Kerr modes with frequency doubling on an infinite decorated chain of three sites per cell

The a are boson annihilation operators, with no limit on the numbers n = a†a. H is the sum of h over all shifts of the site numbers by multiples of 3. Enclose the ground-state energy per cell, e₀, for
  (a) h = 2a₁†a₁ − 2a₂†a₂ − 2a₃†a₃ + a₁†²a₁² + a₂†²a₂² + 2a₃†²a₃² − (2a₂†²a₁ + a₃†²a₂ + 3a₆†²a₃ + h.c.)
  (b) h = −4a₃†a₃ + a₁†²a₁² + a₂†²a₂² + 3a₃†²a₃² − (2a₂†²a₁ + 3a₃†²a₂ + a₆†²a₃ + h.c.)
  (c) h = a₁†a₁ − 4a₂†a₂ − 4a₃†a₃ + a₁†²a₁² + 2a₂†²a₂² + 2a₃†²a₃² − (3a₂†²a₁ + 3a₃†²a₂ + 3a₆†²a₃ + h.c.)
  (d) h = 2a₁†a₁ + 4a₃†a₃ + a₁†²a₁² + a₂†²a₂² + a₃†²a₃² − (4a₂†²a₁ + 2a₃†²a₂ + 2a₆†²a₃ + h.c.)

(a) With |A|² = A†A, put each term that changes the n's into a square:
  (1/2)|4a₁ − a₂²|² = 8a₁†a₁ + (1/2)a₂†²a₂² − (2a₂†²a₁ + h.c.)
  (1/3)|3a₂ − a₃²|² = 3a₂†a₂ + (1/3)a₃†²a₃² − (a₃†²a₂ + h.c.)
  |3a₃ − a₆²|² = 9a₃†a₃ + a₆†²a₆² − (3a₆†²a₃ + h.c.)
Since a†²a² = n(n − 1), what is left, up to shifts, is a function of each whole number n:
  n₁(n₁ − 1) − 6n₁ ≥ −12, at n₁ = 3
  (1/2)n₂(n₂ − 1) − 5n₂ ≥ −15, at n₂ = 5
  (2/3)n₃(n₃ − 1) − 11n₃ ≥ −51, at n₃ = 9
The squares are nonnegative, so adding all this gives e₀ ≥ −78.

For an upper bound, take coherent states with α = (1.6, 2.4, 2.8) in every cell, which replace each a and a† by its α. Then ⟨h⟩ = 2·2.56 − 2·5.76 − 2·7.84 + 6.5536 + 33.1776 + 2·61.4656 − 4·9.216 − 2·18.816 − 6·21.952 = −65.6256.

Hence −78 ≤ e₀ ≤ −65.6256, a gap of 19% of the trial energy's depth below the vacuum (at 0).

(b) Take
  (2/3)|3a₁ − a₂²|² = 6a₁†a₁ + (2/3)a₂†²a₂² − (2a₂†²a₁ + h.c.)
  (1/2)|3a₂ − 2a₃²|² = (9/2)a₂†a₂ + 2a₃†²a₃² − (3a₃†²a₂ + h.c.)
  (1/2)|2a₃ − a₆²|² = 2a₃†a₃ + (1/2)a₆†²a₆² − (a₆†²a₃ + h.c.)
What is left, up to shifts, is
  n₁(n₁ − 1) − 6n₁ ≥ −12, at n₁ = 3
  (1/3)n₂(n₂ − 1) − (9/2)n₂ ≥ −35/2, at n₂ = 7
  (1/2)n₃(n₃ − 1) − 6n₃ ≥ −21, at n₃ = 6
So e₀ ≥ −101/2 = −50.5.

For an upper bound, take coherent states with α = (1.8, 2.4, 2) in every cell. Then ⟨h⟩ = −4·4 + 10.4976 + 33.1776 + 3·16 − 4·10.368 − 6·9.6 − 2·8 = −39.3968.

Hence −50.5 ≤ e₀ ≤ −39.3968, a gap of 28% of the trial energy's depth below the vacuum (at 0).

(c) Take
  |3a₁ − a₂²|² = 9a₁†a₁ + a₂†²a₂² − (3a₂†²a₁ + h.c.)
  (3/4)|4a₂ − a₃²|² = 12a₂†a₂ + (3/4)a₃†²a₃² − (3a₃†²a₂ + h.c.)
  (3/4)|4a₃ − a₆²|² = 12a₃†a₃ + (3/4)a₆†²a₆² − (3a₆†²a₃ + h.c.)
What is left, up to shifts, is
  n₁(n₁ − 1) − 8n₁ ≥ −20, at n₁ = 4
  n₂(n₂ − 1) − 16n₂ ≥ −72, at n₂ = 8
  (1/2)n₃(n₃ − 1) − 16n₃ ≥ −136, at n₃ = 16
So e₀ ≥ −228.

For an upper bound, take coherent states with α = (2.2, 2.8, 3.6) in every cell. Then ⟨h⟩ = 4.84 − 4·7.84 − 4·12.96 + 23.4256 + 2·61.4656 + 2·167.9616 − 6·17.248 − 6·36.288 − 6·46.656 = −197.232.

Hence −228 ≤ e₀ ≤ −197.232, a gap of 16% of the trial energy's depth below the vacuum (at 0).

(d) Take
  (2/3)|6a₁ − a₂²|² = 24a₁†a₁ + (2/3)a₂†²a₂² − (4a₂†²a₁ + h.c.)
  (1/3)|6a₂ − a₃²|² = 12a₂†a₂ + (1/3)a₃†²a₃² − (2a₃†²a₂ + h.c.)
  (1/2)|4a₃ − a₆²|² = 8a₃†a₃ + (1/2)a₆†²a₆² − (2a₆†²a₃ + h.c.)
What is left, up to shifts, is
  n₁(n₁ − 1) − 22n₁ ≥ −132, at n₁ = 11
  (1/3)n₂(n₂ − 1) − 12n₂ ≥ −114, at n₂ = 18
  (1/6)n₃(n₃ − 1) − 4n₃ ≥ −26, at n₃ = 12
So e₀ ≥ −272.

For an upper bound, take coherent states with α = (3, 4, 4.5) in every cell. Then ⟨h⟩ = 2·9 + 4·20.25 + 81 + 256 + 410.0625 − 8·48 − 4·81 − 4·91.125 = −226.4375.

Hence −272 ≤ e₀ ≤ −226.4375, a gap of 20% of the trial energy's depth below the vacuum (at 0).